The order of the levels of the Debye-screened Cornell potential for bottomonium

In the continuum in three dimensions, H = −0.2∇² + V(r), in GeV and GeV⁻¹, for two quarks of mass 5, with V(r) = −0.5e^(−0.1r)/r + 2(1 − e^(−0.1r)). A level's label starts with its number of radial nodes plus one. In what order do the lowest levels come, and how short a proof does each step have?

Bounds are rounded outwards (lower ones down, upper ones up), and each staircase's heights away from the curve that it bounds, sometimes with an extra margin. Gaps between levels come from the printed numbers.

At a fixed energy ε, w = √r times the radial function obeys w″ = Qw in the variable ln r, with Q = (ℓ + ½)² + 5r²(V − ε). By Sturm's theorem its zeros count the sector's levels below ε, and raising Q can only remove zeros. So a staircase above Q can prove that one level is below ε, and a staircase below Q that the next is above. The table lists consecutive levels from a validated integration, with the running number of states, not counting spin. It then gives the gap to the next level, between the middles of their intervals and relative to the lower one's binding energy below V(∞) = 2, a separating ε, and the fewest steps found for the two staircases, with at most 60 each and round radii.

level | E between | states | gap | ε | steps
1s | −0.069 and −0.068 | 1 | 22% | 0.3 | 4 + 4
1p | 0.3929 and 0.3930 | 4 | 5.2% | 0.43 | 16 + 22
2s | 0.4764 and 0.4765 | 5 | 9.3% | 0.55 | 16 + 3
1d | 0.6187 and 0.6188 | 10 | 6.1% | 0.66 | 11 + 15
2p | 0.7023 and 0.7024 | 13 | 5.2% | 0.74 | 22 + 51
3s | 0.7696 and 0.7697 | 14 | 1.2% | – | none found
1f | 0.7845 and 0.7846 | 21 | 6.1% | 0.82 | 10 + 14
2d | 0.8584 and 0.8585 | 26 | 5.4% | 0.9 | 16 + 9
1g | 0.9205 and 0.9206 | 35 | – | – | –

Two of these pairs of staircases are written out below. On a step of height ±k², let a be k times its length in ln r. Then y = w′/w becomes k(y + k tanh a)/(k + y tanh a) for +k², and k(y − k tan a)/(k + y tan a) for −k². A finite first step starts w at y = k, and the last step adds a zero if it's entered with y < −k. A wall is an infinitely high step, which starts w at zero or ends the count. Each row gives the radius where a step ends, its height (proved in interval arithmetic), a, the new y and the zeros so far. The proof itself uses unrounded a and y.

For 1f < 0.82, Q = 12.25 + 5.9r² + (−2.5r − 10r²)e^(−0.1r), and a staircase above Q must give at least one zero:
r | height | a | y | zeros
1.4 | 12.26 | – | 3.501 | 0
1.9 | 3.74 | 0.5906 | 2.310 | 0
2.25 | −0.23 | 0.08109 | 1.632 | 0
2.6 | −2.79 | 0.2415 | 0.9838 | 0
3 | −5 | 0.3200 | 0.2119 | 0
4.1 | −6.87 | 0.8188 | −2.384 | 0
4.7 | −2.82 | 0.2293 | −4.152 | 0
5.4 | 6.5 | 0.3540 | −7.360 | 0
6.8 | 42.2 | 1.498 | 59.22 | 1
∞ | wall | – | – | 1

For 2d > 0.82, Q = 6.25 + 5.9r² + (−2.5r − 10r²)e^(−0.1r), and a staircase below Q must give at most one zero:
r | height | a | y | zeros
0.75 | 2.6 | – | 1.612 | 0
0.99 | 0.9 | 0.2634 | 1.292 | 0
1.2 | −0.7 | 0.1609 | 0.9241 | 0
1.4 | −2.3 | 0.2338 | 0.4916 | 0
1.6 | −3.9 | 0.2637 | −0.03896 | 0
1.8 | −5.5 | 0.2762 | −0.7071 | 0
2.05 | −7.4 | 0.3538 | −1.894 | 0
2.4 | −9.8 | 0.4935 | −5.302 | 0
4.5 | −14 | 2.352 | −0.6296 | 1
5 | −10.6 | 0.3430 | −1.925 | 1
5.6 | −5.5 | 0.2658 | −3.302 | 1
6.3 | 4.1 | 0.2385 | −4.573 | 1
8.5 | 20.6 | 1.359 | −5.089 | 1
∞ | 114.6 | – | k ≈ 10.71 | 1

For 2d < 0.9, Q = 6.25 + 5.5r² + (−2.5r − 10r²)e^(−0.1r), and a staircase above Q must give at least two zeros:
r | height | a | y | zeros
0.75 | 6.3 | – | 2.510 | 0
1.05 | 2.4 | 0.5213 | 1.831 | 0
1.25 | 0.1 | 0.05514 | 1.402 | 0
1.45 | −1.7 | 0.1935 | 0.9467 | 0
1.65 | −3.5 | 0.2417 | 0.4316 | 0
1.85 | −5.3 | 0.2634 | −0.1801 | 0
2.05 | −7.2 | 0.2754 | −0.9566 | 0
2.3 | −9 | 0.3452 | −2.299 | 0
3.4 | −11.2 | 1.308 | 9.484 | 1
4.6 | −18.2 | 1.290 | −0.6077 | 1
5.1 | −14.5 | 0.3929 | −2.341 | 1
5.6 | −8.3 | 0.2694 | −4.044 | 1
6.1 | 0.5 | 0.06047 | −6.112 | 1
6.9 | 20.7 | 0.5607 | −11.99 | 1
8.9 | 107.5 | 2.639 | 11.94 | 2
∞ | wall | – | – | 2

For 1g > 0.9, Q = 20.25 + 5.5r² + (−2.5r − 10r²)e^(−0.1r), and a staircase below Q must give no zeros:
r | height | a | y | zeros
2.05 | 4.95 | – | 2.225 | 0
2.5 | 1.08 | 0.2062 | 1.697 | 0
2.9 | −1.85 | 0.2019 | 1.130 | 0
3.3 | −4.08 | 0.2610 | 0.5139 | 0
4.8 | −5.71 | 0.8954 | −1.946 | 0
5.4 | −3.03 | 0.2050 | −3.007 | 0
6 | 2.83 | 0.1772 | −3.951 | 0
7 | 12.44 | 0.5437 | −4.955 | 0
∞ | 37.73 | – | k ≈ 6.142 | 0